Order of two Bloch levels at k = (0, 0, 1/2) in a monoclinic lattice with space group P2₁

A particle in the infinite continuum has H = −∇² + V, with

V = 0.1 C₁ − 0.1 C₂ − 0.05 C₃ − 0.1 C₄
C₁ = cos x
C₂ = sin x cos y
C₃ = cos z
C₄ = sin y sin z

The coordinates are the phases bᵢ·r of the cell's reciprocal basis, so ∇² = ∂x² + 0.5∂x∂z + 0.75∂y² + 2∂z², with energies in units of ħ²b₁²/2m. Reciprocal vectors G = (h, j, l) have integer entries, and |G|² = h² + 0.5hl + 0.75j² + 2l².

At Bloch vector k = (0, 0, 1/2), sector A is even under (x, y, z) → (−x, y + π, −z). Sector B is odd under (−x, y + π, −z). Bound their lowest levels, E_A and E_B, and Δ = E_B − E_A.

Bounds are rounded outwards (lower ones down, upper ones up). Percentages and bounds on Δ come from the printed numbers.

Term by term V ≥ −(0.1×1 + 0.1×1 + 0.05×1 + 0.1×1) = −0.35, and subdividing the cell proves V ≥ v = −0.213.

Sector A has symmetrized waves of kinetic energy 0.5, 1.25, 1.25, …, of which 14 are needed.

function | kinetic energy t | mean square
f₁ = cos(z/2) | 0.5 | 1/2
f₂ = cos(x − z/2) | 1.25 | 1/2
f₃ = sin y sin(z/2) | 1.25 | 1/4
f₄ = cos y sin(z/2) | 1.25 | 1/4
f₅ = cos(x + z/2) | 1.75 | 1/2
f₆ = sin(x − z/2) cos y | 2 | 1/4
f₇ = sin(x + z/2) sin y | 2.5 | 1/4
f₈ = sin(x + z/2) cos y | 2.5 | 1/4
f₉ = cos(2x − z/2) | 4 | 1/2
f₁₀ = cos(3z/2) | 4.5 | 1/2
f₁₁ = sin(2x − z/2) cos y | 4.75 | 1/4
f₁₂ = cos(x − 3z/2) | 4.75 | 1/2
f₁₃ = sin y sin(3z/2) | 5.25 | 1/4
f₁₄ = sin(x − 3z/2) sin y | 5.5 | 1/4

C₁f₁ = (1/2) f₂ + (1/2) f₅
C₂f₁ = (1/2) f₆ + (1/2) f₈
C₃f₁ = (1/2) f₁ + (1/2) f₁₀
C₄f₁ = (1/2) f₃ + (1/2) f₁₃
Vf₁ = −0.025 f₁ + 0.05 f₂ − 0.05 f₃ + 0.05 f₅ − 0.05 f₆ − 0.05 f₈ − 0.025 f₁₀ − 0.05 f₁₃
C₁f₂ = (1/2) f₁ + (1/2) f₉
C₂f₂ = (1/2) f₄ + (1/2) f₁₁
C₃f₂ = (1/2) f₅ + (1/2) f₁₂
C₄f₂ = (1/2) f₇ − (1/2) f₁₄
Vf₂ = 0.05 f₁ − 0.05 f₄ − 0.025 f₅ − 0.05 f₇ + 0.05 f₉ − 0.05 f₁₁ − 0.025 f₁₂ + 0.05 f₁₄

So f₁ has energy θ = 0.5 − 0.025 = 0.475, and squared couplings (after normalization) w₂ = 0.05² = 0.0025, w₃ = 0.05²/2 = 0.00125, w₅ = 0.05² = 0.0025, w₆ = 0.05²/2 = 0.00125, w₈ = 0.05²/2 = 0.00125, w₁₀ = 0.025² = 0.000625 and w₁₃ = 0.05²/2 = 0.00125. Orthogonal to f₁ and f₂, H ≥ t + v ≥ 1.25 − 0.213 = 1.037. So E = 0.465 is a lower bound if the Schur complement of H − E on f₁ and f₂ is nonnegative. Each other function lowers that by at most the product of its couplings over t + v − E, which leaves 1/2 × [[a, b], [b, c]], with
a = 0.01 − 0.00125/0.572 − 0.0025/1.072 − 0.00125/1.322 − 0.00125/1.822 − 0.000625/3.822 − 0.00125/4.572 ≥ 0.00341
c = 0.785 − 0.00125/0.572 − 0.000625/1.072 − 0.00125/1.822 − 0.0025/3.322 − 0.001875/4.072 − 0.00125/4.822 ≥ 0.78007
|b| = |0.05 + 0.00125/1.072| ≤ 0.05117
As a > 0 and ac ≥ b², E_A ≥ 0.465. From above, f₁ + u f₂ has energy (0.475 + 0.1 u + 1.25 u²)/(1 + u²), and u = −0.064 gives E_A ≤ 0.4718.

Sector B starts at t = 0.5, 1.25, 1.25, …, of which 14 are needed.

function | t | mean square
g₁ = sin(z/2) | 0.5 | 1/2
g₂ = sin(x − z/2) | 1.25 | 1/2
g₃ = cos y cos(z/2) | 1.25 | 1/4
g₄ = sin y cos(z/2) | 1.25 | 1/4
g₅ = sin(x + z/2) | 1.75 | 1/2
g₆ = cos(x − z/2) cos y | 2 | 1/4
g₇ = cos(x + z/2) cos y | 2.5 | 1/4
g₈ = cos(x + z/2) sin y | 2.5 | 1/4
g₉ = sin(2x − z/2) | 4 | 1/2
g₁₀ = sin(3z/2) | 4.5 | 1/2
g₁₁ = cos(2x − z/2) cos y | 4.75 | 1/4
g₁₂ = sin(x − 3z/2) | 4.75 | 1/2
g₁₃ = sin y cos(3z/2) | 5.25 | 1/4
g₁₄ = cos(x − 3z/2) sin y | 5.5 | 1/4

C₁g₁ = −(1/2) g₂ + (1/2) g₅
C₂g₁ = (1/2) g₆ − (1/2) g₇
C₃g₁ = −(1/2) g₁ + (1/2) g₁₀
C₄g₁ = (1/2) g₄ − (1/2) g₁₃
Vg₁ = 0.025 g₁ − 0.05 g₂ − 0.05 g₄ + 0.05 g₅ − 0.05 g₆ + 0.05 g₇ − 0.025 g₁₀ + 0.05 g₁₃
C₁g₂ = −(1/2) g₁ + (1/2) g₉
C₂g₂ = (1/2) g₃ − (1/2) g₁₁
C₃g₂ = (1/2) g₅ + (1/2) g₁₂
C₄g₂ = −(1/2) g₈ + (1/2) g₁₄
Vg₂ = −0.05 g₁ − 0.05 g₃ − 0.025 g₅ + 0.05 g₈ + 0.05 g₉ + 0.05 g₁₁ − 0.025 g₁₂ − 0.05 g₁₄

Here θ = 0.5 + 0.025 = 0.525, and w₂ = 0.05² = 0.0025, w₄ = 0.05²/2 = 0.00125, w₅ = 0.05² = 0.0025, w₆ = 0.05²/2 = 0.00125, w₇ = 0.05²/2 = 0.00125, w₁₀ = 0.025² = 0.000625 and w₁₃ = 0.05²/2 = 0.00125. Keeping g₁ and g₂, with E = 0.5147 below 1.25 − 0.213:
a = 0.0103 − 0.00125/0.5223 − 0.0025/1.0223 − 0.00125/1.2723 − 0.00125/1.7723 − 0.000625/3.7723 − 0.00125/4.5223 ≥ 0.00333
c = 0.7353 − 0.00125/0.5223 − 0.000625/1.0223 − 0.00125/1.7723 − 0.0025/3.2723 − 0.001875/4.0223 − 0.00125/4.7723 ≥ 0.73009
|b| = |−0.05 + 0.00125/1.0223| ≤ 0.04878
As a > 0 and ac ≥ b², E_B ≥ 0.5147. From above, g₁ + u g₂ has energy (0.525 − 0.1 u + 1.25 u²)/(1 + u²), and u = 0.069 gives E_B ≤ 0.5216.

So far 0.0429 ≤ Δ ≤ 0.0566, which already puts A lower. Now let P project on a sector's n functions of least kinetic energy, listed above or not. Ritz's upper bound ignores the rest. Schur's lower bound keeps the couplings to them, but lowers V to −0.213 among them. Aronszajn's lowers W = V + 0.213 ≥ 0 to WP(PWP)⁻¹PW, and also bounds the second level, which Temple's inequality needs.

sector | n | Ritz (upper) | Schur | Aronszajn | Temple | (upper − best lower)/splitting | time
A | 1 | 0.475 | 0.464 | 0.464 | 0.456 | 22% | 4 ms
A | 4 | 0.4703 | 0.4656 | 0.4658 | 0.4608 | 9.0% | 5 ms
A | 9 | 0.46672 | 0.46627 | 0.46627 | 0.46419 | 0.90% | 5 ms
A | 20 | 0.46658 | 0.46628 | 0.46628 | 0.46480 | 0.60% | 6 ms
A | 45 | 0.46629574 | 0.46629566 | 0.46629566 | 0.46629489 | 0.00016% | 12 ms
B | 1 | 0.525 | 0.513 | 0.513 | 0.504 | 24% | 4 ms
B | 4 | 0.5198 | 0.5153 | 0.5154 | 0.5097 | 8.8% | 5 ms
B | 9 | 0.51647 | 0.51600 | 0.51600 | 0.51363 | 0.95% | 5 ms
B | 20 | 0.51628 | 0.51601 | 0.51601 | 0.51454 | 0.54% | 6 ms
B | 45 | 0.51602735 | 0.51602727 | 0.51602727 | 0.51602645 | 0.00016% | 11 ms

Hence 0.04973153 ≤ Δ ≤ 0.04973169, and A is lower. Among all the levels at this k (uncertified), E_A is band 1 and E_B is band 2.

First-order perturbation theory gives Δ = 0.05. Second order gives 0.475 − 0.00375/0.75 − 0.0025/1.25 − 0.00125/1.5 − 0.00125/2 − 0.000625/4 − 0.00125/4.75 ≈ 0.466122 for A, which is provably too low, by about 0.35% of |Δ|. For B it gives 0.525 − 0.00375/0.75 − 0.0025/1.25 − 0.00125/1.5 − 0.00125/2 − 0.000625/4 − 0.00125/4.75 ≈ 0.516122, which is provably too high, by about 0.19% of |Δ|.

Against E_B ≈ 0.5160273, at n = 9 the Ritz value, 0.5164605, is 0.0004332 too high and the Schur bound, 0.5160063, is 0.0000210 too low. The omitted part of the state has mean kinetic energy 4.9 and mean potential −0.01 (uncertified), where the bound assumes −0.213. Giving every omitted function the least of their kinetic energies, 3.5, makes the Schur bound 0.5157718, which multiplies its error by 12. Using the floor −0.35 instead makes the Schur bound 0.5159909, which multiplies its error by 1.7.